CH₃ torsion in methyl cyanate: the A–E splitting

The CH₃ group of methyl cyanate (SMILES COC#N) turns about its C–O bond. In cm⁻¹, on 2π-periodic functions,

H = −6.19 d²/dφ² + V, V = 404(1 − cos 3φ)/2 + (1 − cos 6φ)/2.

V was fitted to MP2/def2-TZVPP energies along a relaxed scan, and F = 6.19 comes from the reduced moment of inertia; the rounded numbers define H.

H mixes the waves exp(imφ) only within a class of m modulo 3. Let E_A and E_E be the lowest levels for m ≡ 0 and m ≡ 1, and bound δ = E_E − E_A. All claims are about this model, not about experiment.

Bounds, including derived ones, are rounded outwards (lower ones down, upper ones up). Widths, ratios and the difference of two Ritz values come from the printed numbers.

With c = cos 3φ, V = 203 − 202c − c² ≥ 0. The positive function exp(bc) has local energy Hψ/ψ = V + 55.71(bc − b²(1 − c²)). At b = 1.22 that is 120.0812 − 134.0338c + 81.91876c², least at c = 0.818, so by Barta's inequality both levels are at least 65.25.

In plane waves the diagonal is 6.19m² + 202.5, and m is coupled to m ± 3 by −101 and to m ± 6 by −0.25. For E_E keep the 3 waves m = −2, 1, 4, whose diagonal entries are 227.26, 208.69, 301.54. The lowest eigenvector of this block is about (0.548, 0.756, 0.358), and gives E_E ≤ 87.8.

Since V ≥ 0 and E_E ≤ 87.8, on the omitted waves H − E_E is at least the diagonal matrix 6.19m² − 87.8, which is 66.95 at m = −5, 215.51 at m = 7, 308.36 at m = −8 and 531.2 at m = 10, and larger beyond. Eliminating them (a Schur complement) therefore takes at most Σₘ H_am H_mb/(6.19m² − 87.8) from the block, as a matrix in a and b. The corners lose 101²/66.95 + 0.25²/308.36 = 152.37 at m = −2 and 101²/215.51 + 0.25²/531.2 = 47.334 at m = 4; the off-diagonal entries beside them lose 0.377 and 0.117, and the diagonal loses 0.00122 at m = 1. With 9.4 subtracted from its diagonal, the lowered block has the positive pivots 65.49, 42.36, 1.6. So E_E ≥ 9.4.

Keeping more waves of least |m| in each class gives:

waves | E_A | E_E | δ | width/final δ | time
1 | ≤ 202.5 | ≤ 208.7 | no bound | – | 1 ms
3 | [49.8, 84.8] | [9.4, 87.8] | [−76, 38] | 5100 | 7 ms
5 | [71.29, 72.24] | [70.9, 72.7] | [−1.4, 1.5] | 130 | 20 ms
7 | [71.599, 71.613] | [71.617, 71.650] | [0.004, 0.051] | 2.1 | 30 ms
9 | [71.602094, 71.602182] | [71.62448, 71.62475] | [0.02229, 0.02266] | 0.017 | 50 ms
11 | [71.60210602, 71.60210632] | [71.6245194, 71.6245206] | [0.0224130, 0.0224146] | 7.1×10⁻⁵ | 70 ms

With 1 wave the omitted floor, 55.71 at |m| = 3, is not above the rounded upper bound 202.5, so E_A has no Schur bound. Barta's bound misses E_A by 6.4, or 290 times δ, and the Schur bound overtakes it with 5 waves. The two levels' brackets separate with 7 waves. The difference of two Ritz values is no bound: with 5 waves it is 0.46. For methyl cyanate the splitting is 671.92 to 671.98 MHz, 0.00362 of the free rotor's value 6.19 cm⁻¹.

Changing one thing at a time:

change | waves | E_A | δ | lower end/0.0224130
CD₃ (F = 3.53) | 15 | [54.807, 54.808] | [0.0006041, 0.0006042] | 0.0270
CT₃ (F = 2.62) | 17 | [47.478, 47.479] | [5.697×10⁻⁵, 5.698×10⁻⁵] | 0.00254
cos 6φ term dropped | 11 | [71.323, 71.324] | [0.0225965, 0.0225977] | 1.01
coefficient 404 lowered to 340 | 11 | [65.383, 65.384] | [0.04749, 0.04750] | 2.12
coefficient 404 raised to 460 | 13 | [76.640, 76.641] | [0.01207, 0.01208] | 0.539

Without the term in cos 6φ H is Mathieu's operator with q = 404/55.71 ≈ 7.25184. The deep-well formula 334.26·√(2/π)·q^(3/4)·exp(−4√q) gives 0.02473, which is 1.09 times the certified 0.0225965.

Gaps and ratios use the printed bounds unless stated. Intermediate decimals and uncertified values are each rounded from full precision. The final splitting is the row with 11 waves.